# Bounds from the two-particle reduced Hamiltonian: 3 electrons in 4 orbitals of the radical cation of methylenecyclopropene

C₄H₄⁺, the radical cation of methylenecyclopropene (SMILES C=C1C=C1, with its heavy atoms numbered from the left). Bond lengths in Å: C1–C2 1.34; C2–C3 1.43. We keep 3 electrons in 4 localized ROHF/6-31G orbitals of the doublet, and freeze the other 24. Filled in the mean field: 1 = σ(C2–C3). Half filled: 2 = p(C1). Empty: 3 = π*(C1–C2), 4 = σ*(C2–C3).

H = Σ h_pq E_pq + ½ Σ (pq|rs) (E_pq E_rs − δ_qr E_ps), where E_pq = a†_p↑ a_q↑ + a†_p↓ a_q↓. It is defined by these rounded integrals, in units of 5 millihartree, with h_pq = h_qp and (pq|rs) = (qp|rs) = (rs|pq). Any others are zero.
h11 = −401, h22 = −239, h33 = −233, h44 = −204, h12 = −3, h13 = −3, h14 = −11, h23 = 27, h24 = 5, h34 = 5
(11|11) = 136, (11|22) = 60, (11|33) = 88, (11|44) = 127, (22|22) = 91, (22|33) = 74, (22|44) = 60, (33|33) = 95, (33|44) = 91, (44|44) = 128
(12|12) = 2, (13|13) = 4, (14|14) = 31, (23|23) = 16, (24|24) = 2, (34|34) = 5
(11|12) = 7, (11|13) = 3, (11|14) = 2, (11|23) = −14, (11|24) = −4, (11|34) = −1, (22|12) = −4, (22|13) = −1, (22|14) = 8, (22|23) = 16, (22|24) = 4, (22|34) = 1, (33|13) = 1, (33|14) = 16, (33|23) = −6, (33|24) = 1, (44|12) = 6, (44|13) = 2, (44|14) = 1, (44|23) = −15, (44|24) = −4, (44|34) = −1
(12|13) = −1, (12|14) = −3, (12|23) = −3, (12|24) = −1, (12|34) = −1, (13|14) = 1, (13|23) = −1, (13|24) = −1, (13|34) = 4, (14|23) = −1, (14|24) = 3, (23|24) = 3, (23|34) = 1, (24|34) = −2

Proved bounds are rounded outwards, and the gaps between them come from the printed numbers. Means, estimates and other approximate numbers below are rounded one at a time, so a list of them can miss its exact total in the last digit, and one that shows as zero may just be small. The bounds and gains that are used to compare choices come from unrounded coefficients, so a proof with rounded ones can differ from them. Choices that are combined are tuned again together, so their gains do not simply add.

The aim is to bound the lowest energy E of 3 electrons from below, with a proof that diagonalizes only a two-particle matrix.

## A trial state

H is small enough to diagonalize numerically, so we use the ground state and its energy to choose a short trial state, allowing up to nine configurations and 36 determinants in all. For an upper bound, mix these configurations, where |2↑00⟩ means a†_1↑ a†_1↓ a†_2↑ acting on the vacuum, and so on:
φ1 = |2↑00⟩
φ2 = |0↑02⟩
The determinant |2↑00⟩ has the energy −2·401 − 239 + 136 + 2·60 − 2 = −787. By the Slater–Condon rules, the lower triangle of ⟨φi|H + 787|φj⟩ is
φ1: 0
φ2: 31, 386
Take ψ = 50 φ1 − 4 φ2. Then ⟨ψ|H + 787|ψ⟩ = −6224 and ⟨ψ|ψ⟩ = 2516, so E ≤ −787 − 6224/2516 ≤ −789.47.

## Putting every pair in the lowest pair state

Each of N particles belongs to N − 1 pairs, so H is the sum over all pairs of M/(N − 1), where M = h(1) + h(2) + (N − 1) v(1, 2) is Coleman's reduced Hamiltonian for two particles, and v is the repulsion. If M's lowest eigenvalue is m, then M − m is a sum of projectors on pair states, each of which contributes the square of an operator that removes a pair. There are N(N − 1)/2 pairs, so E ≥ N m/2.

Write s12 for the singlet pair state of orbitals 1 and 2, t12 for their triplets, and so on. The diagonal of M is 2 h_pp + (N − 1)(pp|pp) for s_pp, and h_pp + h_qq + (N − 1)((pp|qq) ± (pq|pq)) for s_pq and t_pq. All eigenvalues below include the off-diagonal elements too, and were bounded in exact arithmetic.

With N = 3 electrons, the diagonal is
s11 −530, s12 −516, s13 −450, s14 −289, s22 −296, s23 −292, s24 −319, s33 −276, s34 −245, s44 −152
t12 −524, t13 −466, t14 −413, t23 −356, t24 −327, t34 −265
Its lowest singlet and triplet eigenvalues are at least −547.63 and −524.36, so E ≥ −1.5·547.63 = −821.445.

The same can be done with the 5 holes. The completely filled state has the energy 176. Holes repel each other as electrons do, and their one-particle matrix is minus the Fock matrix of that state, h′_pq = −h_pq − Σ_r (2 (pq|rr) − (pr|rq)):
h′11 = −248, h′22 = −220, h′33 = −343, h′44 = −442, h′12 = −10, h′13 = −6, h′14 = −37, h′23 = 18, h′24 = −1

With N = 5 holes, the diagonal is
s11 48, s12 −220, s13 −223, s14 −58, s22 −76, s23 −203, s24 −414, s33 −306, s34 −401, s44 −372
t12 −236, t13 −255, t14 −306, t23 −331, t24 −430, t34 −441
Its lowest singlet and triplet eigenvalues are at least −468.73 and −470.47, so E ≥ 176 − 2.5·470.47 = −1000.175.

Electrons do better, so go on with electrons. The bound is still about 32.0 below the upper bound.

## Limits on how the pairs can be distributed

From now on let s12 and t12 also stand for the mean numbers of electron pairs in those states, and n1 for the mean number of electrons in orbital 1. Counting pairs gives 2 n1 = 2 s11 + Σ_q (s1q + t1q), over q ≠ 1. The bound lets all 3 pairs sit in one state, which fermions can't do. None of these quantities can be negative:
- 1.5 − Σ s, summed over all singlet states, which is half the excess of the total spin squared over its least value.
- 1 − n_p + s_pp, 2 − n_p − n_q + 2 s_pq and 6 − 3 n_p − 3 n_q + 2 t_pq, from squaring the operators that add a pair of electrons (the Q condition).
- n_p − 2 s_pp, n_p + s_pq − t_pq and 3 n_p − 3 s_pq − t_pq, from squaring the operators that flip a spin in p, or move a particle from p to q without or with a spin matrix (the G condition).
Subtracting any positive multiples of them from H only lowers it, and changes only the diagonal of M and a constant. Subtracting x s_pq or x t_pq lowers that element by 2x, and subtracting x n_p lowers each element by x for each of its particles in p.

Optimizing all 45 quantities together shows that they could raise the bound to about −802.59 (computed, not proved), and we look for a short proof that comes close to that. We add a few quantities at a time, and stop when the rest would close little of the gap to the upper bound.

## Round 1

The bound so far would be reached by about these numbers of pairs, after sharing out any under 0.1 among the rest:
s11 = 2.43, s12 = 0.57
They imply n ≈ (2.72, 0.29, 0.00, 0.00), against (1.99, 1.00, 0.00, 0.01) in ψ. That puts more than two electrons in orbital 1. By itself a quantity can help only if it is negative for these numbers, and it can be used most heavily if it is nearly zero in ψ. Each table has a selection of the quantities not yet subtracted. Of those that are clearly negative, it has up to seven that are most negative compared with their effect on M, and any with Σ s. Of those that are clearly positive, it has the one that is smallest in ψ. The last column is what each quantity would add alone, with the best multiples (computed, not proved).

| quantity | for these numbers | in ψ | gain |
| --- | --- | --- | --- |
| 1.5 − Σ s | −1.50 | 0.00 | 17.5 |
| n1 − 2 s11 | −2.15 | 0.00 | 12.6 |
| 1 − n2 + s22 | 0.72 | 0.00 | 0.0 |
| 6 − 3 n1 − 3 n2 + 2 t12 | −3.00 | 0.02 | 16.9 |
| 2 − n1 − n3 + 2 s13 | −0.72 | 0.01 | 8.7 |
| 6 − 3 n1 − 3 n3 + 2 t13 | −2.15 | 0.04 | 12.0 |
| 2 − n1 − n4 + 2 s14 | −0.72 | 0.00 | 12.5 |
| 6 − 3 n1 − 3 n4 + 2 t14 | −2.15 | 0.00 | 12.5 |

Optimizing these together, and leaving out those that add little, leads us to subtract
11.6(1.5 − Σ s)

This leaves the constant 17.4 to pay, and the diagonal of M becomes
s11 −506.8, s12 −492.8, s13 −426.8, s14 −265.8, s22 −272.8, s23 −268.8, s24 −295.8, s33 −252.8, s34 −221.8, s44 −128.8
t12 −524, t13 −466, t14 −413, t23 −356, t24 −327, t34 −265
Its lowest singlet and triplet eigenvalues are at least −524.43 and −524.36, so E ≥ −1.5·524.43 − 17.4 = −804.045.

## Where the slack is

As we saw, all the quantities together give about −802.59. They only change the diagonal of M. The full D, Q and G conditions, whose squares also mix different orbitals, would give about −789.81 with the same limit on the spin (both computed, not proved).

The lower bound is at most 14.58 below the upper bound. Evaluating each nonnegative part in ψ shows where that slack lies.

| part | slack |
| --- | --- |
| 11.6(1.5 − Σ s) | 0.00 |
| the pairs above the lowest eigenvalue of M | 14.57 |
| rounding of the total and of the rows above | 0.01 |

## Result

So, rounding outwards, −804.05 ≤ E ≤ −789.47 is proved for this Hamiltonian. The window is 14.58 wide (about 73 millihartree). Diagonalizing in floating point gives E ≈ −789.73, which isn't part of the proof.

# The same method for 4 electrons in 4 orbitals of the triplet [C]=C=C=O with its C2–C3 bond stretched to 1.75 Å

The triplet C₃O (SMILES [C]=C=C=O, with its heavy atoms numbered from the left), with its C2–C3 bond stretched from 1.30 to 1.75 Å. Bond lengths in Å: C1–C2 1.24; C3–O 1.17. We keep 4 electrons in 4 localized ROHF/6-31G* orbitals of the triplet, and freeze the other 22. Filled in the mean field: 1 = π(C1–C2). Half filled: 2 = sp(C1), 3 = π*(C3–O). Empty: 4 = π*(C1–C2).

H = Σ h_pq E_pq + ½ Σ (pq|rs) (E_pq E_rs − δ_qr E_ps), where E_pq = a†_p↑ a_q↑ + a†_p↓ a_q↓. It is defined by these rounded integrals, in units of 10 millihartree, with h_pq = h_qp and (pq|rs) = (qp|rs) = (rs|pq). Any others are zero.
h11 = −157, h22 = −164, h33 = −93, h44 = −117, h13 = 6, h14 = −4, h34 = 17
(11|11) = 48, (11|22) = 41, (11|33) = 24, (11|44) = 46, (22|22) = 66, (22|33) = 19, (22|44) = 42, (33|33) = 45, (33|44) = 28, (44|44) = 47
(12|12) = 3, (13|13) = 2, (14|14) = 12, (23|23) = 1, (24|24) = 4, (34|34) = 5
(11|13) = −3, (11|14) = −1, (11|34) = −7, (22|13) = −7, (22|14) = 11, (22|34) = −9, (33|13) = 4, (33|14) = −2, (33|34) = 8, (44|13) = −2, (44|14) = −2, (44|34) = −5
(12|23) = −1, (12|24) = 3, (13|14) = −4, (13|34) = 3, (14|34) = −2, (23|24) = −1

The aim is to bound the lowest energy E of 4 electrons from below, with a proof that diagonalizes only a two-particle matrix.

## A trial state

H is small enough to diagonalize numerically, so we use the ground state and its energy to choose a short trial state, allowing up to nine configurations and 36 determinants in all. For an upper bound, mix these configurations, where |↑2↓0⟩ means a†_1↑ a†_2↑ a†_2↓ a†_3↓ acting on the vacuum, and so on:
φ1 = |2200⟩
φ2 = |↑2↓0⟩ − |↓2↑0⟩
φ3 = |02↑↓⟩ − |02↓↑⟩
φ4 = |↑20↓⟩ − |↓20↑⟩
φ5 = |0202⟩
φ6 = |0220⟩
φ7 = |20↑↓⟩ − |20↓↑⟩
φ8 = |↑0↓2⟩ − |↓0↑2⟩
φ9 = |2020⟩
The determinant |2200⟩ has the energy −2·157 − 2·164 + 48 + 66 + 4·41 − 2·3 = −370. By the Slater–Condon rules, the lower triangle of ⟨φi|H + 370|φj⟩ is
φ1: 0
φ2: −20, 0
φ3: −8, 32, 96
φ4: 28, −22, −22, 102
φ5: 12, −4, −10, 26, 81
φ6: 2, −6, 16, 6, 5, 41
φ7: −2, −6, 6, 2, 0, 0, 106
φ8: 0, 8, −6, 2, −2, 0, 30, 180
φ9: 1, 2, 0, 0, 0, 3, 30, 4, 55
Take ψ = 50 φ1 + 35 φ2 − 8 φ3 − 5 φ4 − 4 φ5 + 5 φ6 + 4 φ7 − 2 φ8 − 3 φ9. Then ⟨ψ|H + 370|ψ⟩ = −88024 and ⟨ψ|ψ⟩ = 5218, so E ≤ −370 − 88024/5218 ≤ −386.86.

## Putting every pair in the lowest pair state

All eigenvalues below include the off-diagonal elements too, and were bounded in exact arithmetic.

With N = 4 electrons, the diagonal is
s11 −170, s12 −189, s13 −172, s14 −100, s22 −130, s23 −197, s24 −143, s33 −51, s34 −111, s44 −93
t12 −207, t13 −184, t14 −172, t23 −203, t24 −167, t34 −141
Its lowest singlet and triplet eigenvalues are at least −216.22 and −220, so E ≥ −2·220 = −440.

The same can be done with the 4 holes. The completely filled state has the energy −110. Holes repel each other as electrons do, and their one-particle matrix is minus the Fock matrix of that state, h′_pq = −h_pq − Σ_r (2 (pq|rr) − (pr|rq)):
h′11 = −96, h′22 = −98, h′33 = −86, h′44 = −141, h′13 = 8, h′14 = −5, h′34 = 7

With N = 4 holes, the diagonal is
s11 −48, s12 −62, s13 −104, s14 −63, s22 2, s23 −124, s24 −101, s33 −37, s34 −128, s44 −141
t12 −80, t13 −116, t14 −135, t23 −130, t24 −125, t34 −158
Its lowest singlet and triplet eigenvalues are at least −171.15 and −168.03, so E ≥ −110 − 2·171.15 = −452.3.

Electrons do better, so go on with electrons. The bound is still about 53.1 below the upper bound.

## Limits on how the pairs can be distributed

From now on let s12 and t12 also stand for the mean numbers of electron pairs in those states, and n1 for the mean number of electrons in orbital 1. Counting pairs gives 3 n1 = 2 s11 + Σ_q (s1q + t1q), over q ≠ 1. The bound lets all 6 pairs sit in one state, which fermions can't do. None of these quantities can be negative:
- 3 − Σ s, summed over all singlet states, which is half the excess of the total spin squared over its least value.
- 1 − n_p + s_pp, 2 − n_p − n_q + 2 s_pq and 6 − 3 n_p − 3 n_q + 2 t_pq, from squaring the operators that add a pair of electrons (the Q condition).
- n_p − 2 s_pp, n_p + s_pq − t_pq and 3 n_p − 3 s_pq − t_pq, from squaring the operators that flip a spin in p, or move a particle from p to q without or with a spin matrix (the G condition).
Subtracting x s_pq or x t_pq lowers that element by 3x, and subtracting x n_p lowers each element by x for each of its particles in p.

Optimizing all 45 quantities together shows that they could raise the bound to about −412.86 (computed, not proved), and we look for a short proof that comes close to that.

## Round 1

The bound so far would be reached by about these numbers of pairs, after sharing out any under 0.1 among the rest:
t12 = 4.2, t23 = 1.42, t24 = 0.38
They imply n ≈ (1.40, 2.00, 0.47, 0.13), against (1.45, 1.98, 0.51, 0.05) in ψ. The last column is what each quantity would add alone, with the best multiples (computed, not proved).

| quantity | for these numbers | in ψ | gain |
| --- | --- | --- | --- |
| 3 − Σ s | 3.00 | 0.00 | 0.0 |
| 1 − n1 + s11 | −0.40 | 0.03 | 2.3 |
| 1 − n2 + s22 | −1.00 | 0.01 | 25.2 |
| 2 − n1 − n2 + 2 s12 | −1.40 | 0.00 | 1.3 |
| n1 + s12 − t12 | −2.80 | 0.02 | 2.6 |
| n2 + s12 − t12 | −2.20 | 0.54 | 2.0 |
| 2 − n2 − n3 + 2 s23 | −0.47 | 0.01 | 0.8 |
| n3 + s23 − t23 | −0.95 | 0.01 | 1.7 |

Optimizing these together, and leaving out those that add little, leads us to subtract
24.3(1 − n2 + s22) + 0.9(n2 + s12 − t12)

This leaves the constant 24.3 to pay, and the diagonal of M becomes
s11 −170, s12 −168.3, s13 −172, s14 −100, s22 −156.1, s23 −173.6, s24 −119.6, s33 −51, s34 −111, s44 −93
t12 −180.9, t13 −184, t14 −172, t23 −179.6, t24 −143.6, t34 −141
Its lowest singlet and triplet eigenvalues are at least −194.78 and −194.77, so E ≥ −2·194.78 − 24.3 = −413.86.

## Where the slack is

As we saw, all the quantities together give about −412.86. They only change the diagonal of M. The full D, Q and G conditions, whose squares also mix different orbitals, would give about −387.44 with the same limit on the spin (both computed, not proved).

The lower bound is at most 27.00 below the upper bound.

| part | slack |
| --- | --- |
| 24.3(1 − n2 + s22) | 0.23 |
| 0.9(n2 + s12 − t12) | 0.49 |
| the pairs above the lowest eigenvalue of M | 26.27 |
| rounding of the total and of the rows above | 0.01 |

## Result

So −413.86 ≤ E ≤ −386.86 is proved for this Hamiltonian. The window is 27.00 wide (about 270 millihartree). Diagonalizing in floating point gives E ≈ −387.00, which isn't part of the proof.